Glauber dynamics of the hard-core gas on the honeycomb lattice with a site on every edge

Every site of the honeycomb lattice with a site on every edge (each corner site has 3 neighbours; each edge site has 2 neighbours) has a particle (●) or none (○). A configuration's weight has a factor 0 per bond with both ends occupied, 3 per particle on corner sites and 1/8 per particle on edge sites. At rate 1 each site is redrawn given the rest. Bound the generator's least nonzero decay rate Δ, for all large periodic systems whose sides are multiples of 6 cells.

All bounds and ranges are rounded outwards (lower limits down, upper ones up). The percentage width comes from the printed bounds.

Dobrushin's bound. A one-site difference between two coupled copies heals at rate 1. It spreads to a neighbour no faster than its influence, the total variation by which it changes that neighbour's law. So Δ ≥ 1 − Σ influence. Throughout, outside neighbours are treated as independent, even if shared or adjacent, which only adds cases. A site's law, as one neighbour (the partner) changes, with one row for each value of its odds:
other neighbours | odds ●:○ without the partner | P(●) if the partner is ●, ○ | influence
corner site:
●● | 0:1 | 0, 0 | 0
○○ | 3:1 | 0, 3/4 | 3/4
edge site:
● | 0:1 | 0, 0 | 0
○ | 1:8 | 0, 1/9 | 1/9
Here weighting corner and edge sites 7:15 multiplies each term by the neighbour's weight over the site's, and 1 − max((45/7)·1/9, (14/15)·3/4) gives Δ ≥ 2/7.

Pairs. Minus the generator is a sum H of projectors hₓ = 1 − (conditional average over site x), which commute unless adjacent, so H² ≥ H + Σ{h,h′} over bonds. Also {h,h′} ≥ −c(th + h′/t) for any t > 0, with c the two sites' maximal correlation given the rest. The largest distinct values:
their odds without each other | joint weights | c²
3:1, 1:8 | [[0,24], [1,8]] | 24²/(24·9·1·32) = 1/12
So c ≤ 0.2887. Then weighting corner and edge sites 5:4 multiplies each term by the neighbour's weight over the site's, and 1 − max((12/5)·0.2887, (5/2)·0.2887) gives Δ ≥ 0.278.

Clusters. A semidefinite program shares the products in H² among the bonds and the connected sets of k sites, so that each set's Σb{h,h′} + Σah is ≥ 0 for every boundary. Then Δ ≥ 1 − Σa, summed over the sets that contain a site.
k | shapes | boundary cases | Δ ≥ (each a constant) | Δ ≥ (each a depends on the neighbours) | unknowns in the latter | seconds
2 | 1 | 3 | 0.292 | 0.292 | 2 | 0.01
3 | 2 | 11 | 0.499 | 0.499 | 10 | 0.03
4 | 2 | 15 | 0.506 | 0.506 | 16 | 0.07
5 | 3 | 25 | 0.578 | 0.578 | 31 | 0.2
Without the positive products of non-neighbours, k = 5 gives 0.364.

Upper bound. Δ ≤ ⟨H²⟩/⟨H⟩ for any test function. Take Σεₓuₓ, with u = 1, 0 on ●, ○ and ε alternating in sign, of size 1:4 on corner and edge sites. With dₓ = hₓuₓ, the ratio is 1 + 2Σ_bonds Re(ε*ε′)⟨dd′⟩/Σ_sites |ε|²⟨d²⟩. Each average lies between its extremes over all boundary conditions of a surrounding patch:
patch | ⟨d²⟩ corner | ⟨d²⟩ edge | ⟨dd′⟩ | Δ ≤
5 sites (0.01 s) | 0.169 to 0.187 | 0.0068 to 0.0318 | 0.0048 to 0.0203 | 0.879
10 sites (0.03 s) | 0.173 to 0.184 | 0.00737 to 0.00968 | 0.00495 to 0.00603 | 0.715
14 sites (0.05 s) | 0.1822 to 0.1831 | 0.00754 to 0.00914 | 0.00518 to 0.00603 | 0.692
20 sites (1 s) | 0.1822 to 0.1829 | 0.00754 to 0.00768 | 0.0053 to 0.00537 | 0.654
Per cell, the last is 1 + (−48·0.0053)/(2·0.1829 + 48·0.00768). So 0.578 ≤ Δ ≤ 0.654, a width of 12% of the upper bound.